Can H₈⁷⁺ as a twisted square prism hold together at any size?

Nuclei 1–4 (charge 1) are at height z = 0.4a, 0.7a from the z axis, at azimuths 45/4°, 405/4°, 765/4° and 1125/4°; nuclei 5–8 (charge 1) are at height z = −0.4a, 0.7a from the z axis, at azimuths −45/4°, 315/4°, 675/4° and 1035/4°. They are held fixed. An electron in ℝ³, at distances r₁, …, r₈ from them, has H = −½Δ − 1/r₁ − … − 1/r₈ in atomic units. Does its ground energy E(a), plus the nuclear repulsion, ever fall below hydrogen's −0.5? If the charges are multiplied by t, below which t* does some size fall under the scaled atom's −0.5t²?

Bounds are rounded outwards (lower ones down, upper ones up), with coefficients of −1/a² rounded up and sizes after "up to" rounded down. The gap comes from the printed bounds.

The point group D₄ makes all 8 sites equivalent. The repulsion is u/a with u = 4/0.845 + 8/0.990 + 4/1.12 + 4/1.4 + 4/1.41 + 4/1.59, which with exact distances is between 24.6 and 24.7. So H₈⁷⁺ can be bound only where B = a(−0.5 − E) exceeds u.

Large a. For any vector field F, ‖∇ψ + Fψ‖² ≥ 0 shows that E is above the least value of W = potential + ½div F − ½F². Take F radial, of size Z(1 − r²/(0.42a)²), within 0.42a of each nucleus Z, and zero elsewhere. There the other charges Z′, at distances xa, attract by at most Φ/a + Gr/a², with Φ = Σ Z′/x and G = Σ Z′/(x(x − 0.42)). So W ≥ −Z²/2 − Φ/a − Gr/a² + (Z²r²/2 − 2Zr)/(0.42a)². Minimizing over r leaves −Z²/2 − Φ/a − (2 + 0.1764G/Z)²/(0.3528a²). Outside, W is harmonic, and it jumps up on leaving a sphere, so it is no lower. With exact distances and Φ and G rounded up, E is above this:
site 1: Φ = 1/0.845 + 2/0.990 + 1/1.12 + 1/1.4 + 1/1.41 + 1/1.59 ≈ 6.16 and G = 1/(0.845×0.425) + 2/(0.990×0.570) + 1/(1.12×0.696) + 1/(1.4×0.98) + 1/(1.41×0.992) + 1/(1.59×1.17) ≈ 9.6, giving −0.5 − 6.16/a − 38.7/a².

Small a. E rises with a (Lieb–Simon) from the united atom's −32, so B ≤ u up to a = 24.6/31.5 ≥ 0.78. Birman–Schwinger floors carry that on. They keep one shell of Sturmians a site, and overstate the attraction by giving all later shells the next one's strength, 1/2:
E(0.78) ≥ −11.5 covers a ≤ 24.6/11, so up to 2.2.
From 2.2 on, the large-a formula gives B ≤ 23.8 ≤ 24.6. So no size of this H₈⁷⁺ is bound. It takes one step with one shell (9 ms) and one step with 2 shells (7 ms).

Charges times t, at size a/t, have t² times the energy and t³ times the repulsion, so t* = sup B/u. (Below it the cluster beats one atom and bare nuclei, though it may still break up in other ways.) The floors below use 14 shells, or where starred Neumann bracketing with a sphere around each nucleus. Between rows E rises, and a²E lies above its chord, being a minimum of functions linear in a. That gives a ceiling on B throughout the stretch from the row before. The last column, from Gaussians, is uncertified.
a | E ≥ | B ≤ | B ≤, throughout | B ≈
0.6 | −10.83 | 6.20 | 6.50 | 6.20
1.2 | −6.448 | 7.14 | 7.14 | 7.14
1.8 | −4.622 | 7.42 | 7.42 | 7.42
2.4 | −3.614 | 7.48 | 7.48 | 7.47
3 | −2.975 | 7.43 | 7.48 | 7.42
3.6 | −2.534 | 7.33 | 7.43 | 7.31
4.8 | −1.969 | 7.06 | 7.33 | 7.03
6 | −1.631 | 6.79 | 7.06 | 6.72
7.2 | −1.423 | 6.65 | 6.79 | 6.47
9.6 | −1.217 | 6.89 | 6.90 | 6.24
12 | −1.134 | 7.61 | 7.61 | 6.18
14.4 | −1.098 | 8.62 | 8.62 | 6.16
18 | −0.9606* | 8.30 | 8.62 | 6.16
Beyond 18, the large-a formula gives B ≤ 8.31. At a = 2.4 a Sturmian trial function has E ≤ −3.61, so B reaches 7.46. The ceiling 8.62 comes from 14.4 ≤ a ≤ 18, where B is really about 6.16, so most of the slack there is in the floors. So 7.46/24.7 ≤ t* ≤ 8.62/24.6, or t* is in [0.302, 0.351], a gap of 16% of the lower end.